4 to 14 fermions held together by a power-law potential in one dimension

N identical fermions move in the one-dimensional continuum at zero total momentum, with H = Σpᵢ²/2m + Σv(rᵢⱼ) over all pairs and v(r) = r⁴. Units are ħ = m = 1. They have two spin states. Bound the bottom E of the spectrum when these hold 2 + 2, 3 + 2, 5 + 4 or 7 + 7 particles.

Bounds are rounded outwards (lower ones down, upper ones up), with each boson energy in the summary rounded up. Gaps come from the printed numbers.

Pairs. At zero total momentum H is the sum over pairs of ap² + v with a = 2/N (Hall–Post), so an even pair is above that operator's lowest even level, and an odd pair above its lowest odd one. Even pairs outnumber odd ones by at most Σ(column − row) over the Young diagram whose columns are the spin populations.
Stars. H is also half the sum, over each choice of a central particle, of the others moving independently around it in ap² + v with a = 1/(N − 1) (Lévy-Leblond). They must fill its levels by Pauli's rule. Let Fₙ be the sum of the lowest n, and F′ₙ the same for particles that must vanish at the centre, which see each odd level twice. A spin state with n particles then contributes [(N − n)Fₙ + nF′ₙ₋₁]/2.
Upper bounds come from determinants of oscillator orbitals, the lowest being exp(−r²/2s). With Q quanta, their internal kinetic energy is (Q + (1/2)(N − 1))/2s, and their potential energy is a sum of Talmi integrals Iₖ, the means of v in the densities r²ᵏ exp(−r²/2s). As v is convex in r², any tangent α + λr² lies below it, and that solvable problem bounds E from the same side (envelope theory).

N = 2 + 2. At a = 1/2 the even and odd levels are at least 0.667 and 2.393. The diagram gives 0, so at least 3 of the 6 pairs are odd, and E ≥ 3 × 0.667 + 3 × 2.393 ≥ 9.18. At a = 1/3 the lowest states are at or above 0.509, 1.826 and 3.584, so E ≥ 2 F₂ + 2 F′₁ = 2 × 2.335 + 2 × 1.826 ≥ 8.32. The determinant has Q = 2 and ⟨H⟩ = 1.75/s + (11/4)I₀ + (5/2)I₁ + (3/4)I₂. At s = 0.23, I₀, I₁, … ≈ 0.1587, 0.7935, 1.851, so ⟨H⟩ ≈ 7.61 + 3.81 and E ≤ 11.42. The tangent at r = 0.835 has α ≈ −0.4861 and λ ≈ 1.394, so E ≥ 6α + 3.5√(8λ) ≥ 8.77.

N = 3 + 2. At a = 2/5 the even and odd levels are at least 0.575 and 2.062. The diagram gives −2, so at least 6 of the 10 pairs are odd, and E ≥ 4 × 0.575 + 6 × 2.062 ≥ 14.67. At a = 1/4 the lowest states are at or above 0.420, 1.507, 2.958 and 4.621, so E ≥ F₃ + 1.5 F′₂ + 1.5 F₂ + F′₁ = 1 × 4.885 + 1.5 × 3.014 + 1.5 × 1.927 + 1 × 1.507 ≥ 13.80. The determinant has Q = 4 and ⟨H⟩ = 3/s + (57/16)I₀ + (91/16)I₁ − (33/16)I₂ + (45/16)I₃. At s = 0.195, I₀, I₁, … ≈ 0.11407, 0.57037, 1.3309, 2.3956, so ⟨H⟩ ≈ 15.385 + 7.643 and E ≤ 23.03. The tangent at r = 0.876 has α ≈ −0.5889 and λ ≈ 1.535, so E ≥ 10α + 6√(10λ) ≥ 17.61.

N = 5 + 4. At a = 2/9 the even and odd levels are at least 0.389 and 1.394. The diagram gives −12, so at least 24 of the 36 pairs are odd, and E ≥ 12 × 0.389 + 24 × 1.394 ≥ 38.12. At a = 1/8 the lowest states are at or above 0.265, 0.949, 1.863, 2.911, 4.065 and 5.309, so E ≥ 2 F₅ + 2.5 F′₄ + 2.5 F₄ + 2 F′₃ = 2 × 10.053 + 2.5 × 7.720 + 2.5 × 5.988 + 2 × 4.809 ≥ 63.99. The determinant has Q = 16 and ⟨H⟩ ≈ 10/s + 2070 s². At s = 0.134, ⟨H⟩ ≈ 74.63 + 37.17 and E ≤ 111.80. The tangent at r = 0.942 has α ≈ −0.78741 and λ ≈ 1.7747, so E ≥ 36α + 20√(18λ) ≥ 84.69.

N = 7 + 7. At a = 1/7 the even and odd levels are at least 0.289 and 1.038. The diagram gives −35, so at least 63 of the 91 pairs are odd, and E ≥ 28 × 0.289 + 63 × 1.038 ≥ 73.48. At a = 1/13 the lowest states are at or above 0.191, 0.687, 1.348, 2.106, 2.941, 3.841, 4.798 and 5.805, so E ≥ 7 F₇ + 7 F′₆ = 7 × 15.912 + 7 × 13.268 ≥ 204.26. The determinant has Q = 42 and ⟨H⟩ ≈ 24.25/s + 11907 s². At s = 0.101, ⟨H⟩ ≈ 240.099 + 121.463 and E ≤ 361.57. The tangent at r = 1 has α ≈ −1.000 and λ ≈ 2.000, so E ≥ 91α + 48.5√(28λ) ≥ 271.94.

Summary. The first bound puts every pair in the even level. The gap is between the best lower bound and the upper one, relative to the trial state's kinetic energy.
N | no Pauli rule | parity | stars | envelope | upper bound | gap
2 + 2 | 4.00 | 9.18 | 8.32 | 8.77 | 11.42 | 29% (parity)
3 + 2 | 5.75 | 14.67 | 13.80 | 17.61 | 23.03 | 35% (envelope)
5 + 4 | 14.00 | 38.12 | 63.99 | 84.69 | 111.80 | 36% (envelope)
7 + 7 | 26.29 | 73.48 | 204.26 | 271.94 | 361.57 | 37% (envelope)
Subtracting the energy of a Gaussian state of as many bosons proves that antisymmetry costs at least 9.18 − 4.09 = 5.09 for N = 4, 17.61 − 5.88 = 11.73 for N = 5, 84.69 − 14.29 = 70.40 for N = 9 and 271.94 − 26.90 = 245.04 for N = 14.